A sum of squares for the transverse-field Ising model on a triangle

Each site has a spin ½ with Pauli matrices X, Y, Z, and a string is a product of these. Enclose the lowest eigenvalue E₀ of
  (a) H = 2Z₁Z₂ + 2Z₁Z₃ + 2Z₂Z₃ − X₁ − X₂ − X₃
  (b) H = Z₁Z₂ + Z₁Z₃ + Z₂Z₃ − X₁ − X₂ − X₃

Bounds are rounded outwards (lower ones down, upper ones up). Percentages come from the rounded numbers as printed.

(a) Giving each term its own lowest eigenvalue, E₀ ≥ −9. The aim is to write the energy as a constant plus squares A†A, whose means cannot be negative. H is unchanged by the site permutations (1 2 3) and (1 2). Average the ground state over the group that these generate, and write ≃ between operators that then have equal means. Then H ≃ 6Z₁Z₂ − 3X₁. In A†A, two strings with real coefficients leave a cross term only if they commute, and a relative factor i reverses that. Take
  A₁ = 10 + 6Z₁Z₂ + 4Z₁Z₃ + Z₂Z₃ − 7X₁ + iY₂Z₃
    A₁†A₁ = 203 + 128Z₁Z₂ + 92Z₁Z₃ + 68Z₂Z₃ − 140X₁ + 12Z₁X₂Z₃ − 14X₁Z₂Z₃ + 2X₂ ≃ 203 + 288Z₁Z₂ − 138X₁ − 2Z₁Z₂X₃
Let W = A₁†A₁, and compare it with the energy term by term:
operator | coefficient in W | in 48H
Z₁Z₂ | 288 | 288
X₁ | −138 | −144
Z₁Z₂X₃ | −2 | 0
1 | 203 | 0
So 48H ≃ W − 203 − 6X₁ + 2Z₁Z₂X₃. As ⟨W⟩ ≥ 0 and no string's mean exceeds 1 in size, E₀ ≥ (−203 − 6 − 2)/48 = −211/48 ≥ −4.3959.

For an upper bound, take the state (unnormalized, with Z = 1 on ↑):
  |↑↑↑⟩ + 3|↑↑↓⟩ + 3|↑↓↑⟩ + 3|↑↓↓⟩ + 3|↓↑↑⟩ + 3|↓↑↓⟩ + 3|↓↓↑⟩ + |↓↓↓⟩ on sites 1, 2 and 3, with ⟨X₁⟩ = ⟨X₂⟩ = ⟨X₃⟩ = 6/7, ⟨Z₁Z₂⟩ = ⟨Z₁Z₃⟩ = ⟨Z₂Z₃⟩ = −2/7
This gives ⟨H⟩ = 2·(−2/7) + 2·(−2/7) + 2·(−2/7) − 6/7 − 6/7 − 6/7 = −30/7 ≤ −4.2857.

Hence −4.3959 ≤ E₀ ≤ −4.2857, a gap of 2.6% of the trial energy's depth below the spectrum's mean (at 0). Numerically (uncertified) E₀ ≈ −4.2915, so the lower bound has 95% of the slack.

(b) Term by term, E₀ ≥ −6. Average as before. Then H ≃ 3Z₁Z₂ − 3X₁. Take
  A₁ = 2 + 6Z₁Z₃ + 3Z₂Z₃ + 2iY₁Z₂ − 3iY₂Z₃ − 4iZ₁Y₃
    A₁†A₁ = 78 + 24Z₁Z₃ + 12Z₂Z₃ + 36Z₁Z₂ + 24X₁Z₂Z₃ − 48X₃ − 18X₂ − 24Z₁Z₂X₃ ≃ 78 + 72Z₁Z₂ − 66X₁
Let W = A₁†A₁:
operator | in W | in 24H
Z₁Z₂ | 72 | 72
X₁ | −66 | −72
1 | 78 | 0
So 24H ≃ W − 78 − 6X₁. Thus E₀ ≥ (−78 − 6)/24 = −7/2 = −3.5.

For an upper bound, take the state:
  |↑↑↑⟩ + 2|↑↑↓⟩ + 2|↑↓↑⟩ + 2|↑↓↓⟩ + 2|↓↑↑⟩ + 2|↓↑↓⟩ + 2|↓↓↑⟩ + |↓↓↓⟩ on sites 1, 2 and 3, with ⟨X₁⟩ = ⟨X₂⟩ = ⟨X₃⟩ = 12/13, ⟨Z₁Z₂⟩ = ⟨Z₁Z₃⟩ = ⟨Z₂Z₃⟩ = −3/13
This gives ⟨H⟩ = −3/13 − 3/13 − 3/13 − 12/13 − 12/13 − 12/13 = −45/13 ≤ −3.4615.

Hence −3.5 ≤ E₀ ≤ −3.4615, a gap of 1.1% of the trial energy's depth below the spectrum's mean (at 0). Numerically E₀ ≈ −3.4641, so the lower bound has 93% of the slack.